Fermions at fillings 2/7, 4/9 and 2/3 of the lowest Landau level, with V₁ = 1, V₃ = 0.3, V₅ = 0.1 and V₇ = 0.1

Spin-polarized fermions on the infinite plane are confined to the lowest Landau level, with ν particles per flux quantum. A pair with relative angular momentum m costs Vₘ, with V₁ = 1, V₃ = 0.3, V₅ = 0.1 and V₇ = 0.1, and all others zero. We bound e, the least energy per particle, in this projected model.

Bounds are rounded outwards: lower ones down, and upper ones (the trial states' energies) up. Gaps and percentages come from the printed numbers.

The guiding centres Rⱼ have a structure factor s = ⟨|Σⱼ exp(ik·Rⱼ)|²⟩/N ≥ 0, averaged over angles and without the mean density's peak. Write x = k² and [f] = ∫s f exp(−x/2) dx. A particle has on average aₘ = 2ν − 2(−1)ᵐ + [Lₘ] ≥ 0 partners of relative angular momentum m, with Laguerre's Lₘ(x). The statistics make aₘ = 0 for even m. Pairs of holes can't be negative in number either, so aₘ ≥ 8 − 4/ν for odd m. With U = L₁ + 0.3L₃ + 0.1L₅ + 0.1L₇ = 3/2 − (31/10)x + 2x² − (4/5)x³ + (1/6)x⁴ − (11/600)x⁵ + (7/7200)x⁶ − (1/50400)x⁷, e = ½ΣVₘaₘ = 1.5ν + 1.5 + [U]/2. Since s ≥ 0, any W ≤ U has [W] ≤ [U]. A certificate is a W whose moment the constraints bound from below. Interval arithmetic proves each inequality for all x > 0.

Those are the pair constraints. For three-fermion operators O, ⟨O†O + OO†⟩ ≥ 0 gives matrix conditions on the same unknowns. T2 is for a pair with odd m and a hole with angular momentum j about it, up to some m + j. Its diagonal is aₘ/4 + [ψ] ≥ 1, where ψ = 2(i!/(i + l)!) xˡ Lᵢ⁽ˡ⁾(x)² exp(−x/2), i = min(m, j) and l = |m − j|. T1 is for three particles, up to some total angular momentum, and starts with 3a₁ + a₃ ≥ 16 − 16/(3ν).

ν = 2/7. Use T2 for m = 3 and j = 6, with ψ = (1/60)x³(20 − 15x + 3x² − (1/6)x³)² exp(−x/2). The optimum with pair constraints alone violates it, with a₃/4 + [ψ] = 0.805.
W = −0.882L₀ + 0.4062L₁ − 0.4173L₂ + 0.03345L₃ − 0.1836L₄ − 0.0655L₆ + 0.0619L₇ − 0.0131L₈ + 0.0019L₁₀ + 0.0007L₁₁ + 0.0398ψ = −1.05735 + 1.10025x − 1.34395x²/2 + 0.23455x³/6 + 0.7134x⁴/24 − 0.9755x⁵/120 + 0.7234x⁶/720 − 0.4161x⁷/5040 + 0.1879x⁸/40320 − 0.0575x⁹/362880 + 0.0096x¹⁰/3628800 − 0.0007x¹¹/39916800 + 0.0398ψ ≤ U

x | 0.5 | 1 | 1.9 | 4.2 | 8.8 | 15
U | 0.360 | −0.251 | −0.895 | −2.730 | −13.68 | −95.22
W | −0.657 | −0.543 | −0.895 | −2.730 | −13.68 | −97.18

So [W] = −4.0839 + 2.1147ν + 0.4062a₁ + 0.0235a₃ + 0.0619a₇ + 0.0007a₁₁ + 0.0398(a₃/4 + [ψ] − 1), and e ≥ 27/14 − 1.73985 = 26421/140000.

ν = 4/9. Use T2 for m = 5 and j = 4, with ψ = (2/5)x(5 − 10x + 5x² − (5/6)x³ + (1/24)x⁴)² exp(−x/2). The optimum with pair constraints alone violates it, with a₅/4 + [ψ] = 0.977.
W = −1.403L₀ + 0.15L₁ − 0.555L₂ + 0.05L₃ − 0.194L₄ + 0.01225L₅ − 0.025L₆ + 0.1L₇ + 0.049ψ = −1.86475 + 0.97475x + 0.2785x²/2 − 2.3965x³/6 + 2.99225x⁴/24 − 1.96225x⁵/120 + 0.675x⁶/720 − 0.1x⁷/5040 + 0.049ψ ≤ U

x | 0.5 | 1 | 2.6 | 4.7 | 5.8 | 10 | 15
U | 0.360 | −0.251 | −1.378 | −3.192 | −4.383 | −22.36 | −95.22
W | −1.375 | −1.033 | −1.381 | −3.195 | −4.386 | −26.78 | −108

So [W] = −11059/3600 + 0.1a₇ + 0.049(a₅/4 + [ψ] − 1) + 0.05(3a₁ + a₃ − 4), and e ≥ 13/6 − 11059/7200 = 4541/7200.

ν = 2/3.
W = −1.23L₀ + 0.23L₁ − 0.53L₂ − 0.2L₄ − 0.05L₆ + 0.1L₇ = −1.68 + 1.23x − 0.38x²/2 − 1.7x³/6 + 2.55x⁴/24 − 1.8x⁵/120 + 0.65x⁶/720 − 0.1x⁷/5040 ≤ U

x | 0.5 | 1 | 2.2 | 4 | 6.2 | 10 | 15.8
U | 0.360 | −0.251 | −1.094 | −2.550 | −4.953 | −22.36 | −121
W | −1.142 | −0.831 | −1.097 | −2.721 | −5.015 | −24.85 | −128

So [W] = −1.78 + 0.23(a₁ − 2) + 0.1(a₇ − 2), and e ≥ 2.5 − 0.89 = 1.61.

Upper bounds come from Hartree–Fock states. Uniform occupation gives 2νΣVₘ, and each density wave adds its direct energy less its exchange. Laughlin's 1/p state has aₘ = 0 for m < p, so its energy is at most the largest that the constraints then allow. Each crystal starts as named and is iterated towards self-consistency, which changes its pattern where marked. Two crystals that converged poorly are left out.

State | ν = 2/7 | ν = 4/9 | ν = 2/3
uniform occupation | 0.858 | 1.334 | 2.000
stripes | 0.482 (period 4) | 0.994 (period 3.8) | 1.813 (period 3.9)
triangular Wigner crystal | 0.379 | 0.931 | 1.766 (of holes)
triangular crystal of 2-particle bubbles | 0.611 | 1.024 | 1.856 (of holes)
triangular crystal of 3-particle bubbles | 0.449 (relaxed to another pattern) | 1.125 | 1.957 (of holes)
Laughlin fluid | 0.622 (1/3 with quasiholes) | – | –
domains of Laughlin's 1/3 and 2/3 | – | 1.216 | 1.811
triangular crystal of 4-particle bubbles | – | – | 1.794 (of holes, relaxed to another pattern)

Optimized lower bounds follow, first from the pair constraints up to a given m, and last with one group of them left out.

Constraints | ν = 2/7 | ν = 4/9 | ν = 2/3 | Time
m ≤ 7 | 0.099 | 0.626 | 1.621 | 0.03 s
m ≤ 11 | 0.175 | 0.657 | 1.656 | 0.04 s
m ≤ 15 | 0.185 | 0.658 | 1.660 | 0.06 s
m ≤ 19 | 0.186 | 0.658 | 1.660 | 0.07 s
pairs and T1 to 15 | 0.186 | 0.697 | 1.660 | 0.2 s
pairs and T2 to 4 | 0.186 | 0.658 | 1.660 | 0.1 s
pairs and T2 to 10 | 0.217 | 0.748 | 1.672 | 0.4 s
pairs and T1 to 15 and T2 to 16 | 0.236 | 0.772 | 1.687 | 1.4 s
m ≤ 19 without aₘ ≥ 0 | −0.070 | 0.612 | 1.660 | –
m ≤ 19 without hole pairs | – | – | 1.567 | –

With gaps relative to the best trial energy:
At ν = 2/7, 0.236 ≤ e ≤ 0.379 (38%); T1 and T2 close 26% of the gap that pairs leave.
At ν = 4/9, 0.772 ≤ e ≤ 0.931 (17%); T1 and T2 close 42% of the gap that pairs leave.
At ν = 2/3, 1.687 ≤ e ≤ 1.766 (4.5%); T1 and T2 close 25% of the gap that pairs leave.

The first amplitudes at the relaxations' optima are uncertified, and 0 means under 0.0005.

m | 1 | 3 | 5 | 7
ν = 2/7: aₘ with pair constraints | 0 | 0 | 3.73 | 0
with T1 and T2 | 0 | 0.76 | 2.25 | 0.20
in the best trial state | 0.13 | 0.89 | 1.81 | 1.74
ν = 4/9: aₘ with pair constraints | 0 | 3.87 | 1.56 | 0
with T1 and T2 | 0.35 | 3.15 | 1.81 | 0.67
in the best trial state | 0.83 | 2.31 | 2.05 | 1.29
ν = 2/3: aₘ with pair constraints | 2.00 | 2.35 | 4.15 | 2.00
with T1 and T2 | 2.00 | 2.85 | 3.02 | 2.19
in the best trial state | 2.14 | 2.70 | 3.04 | 2.76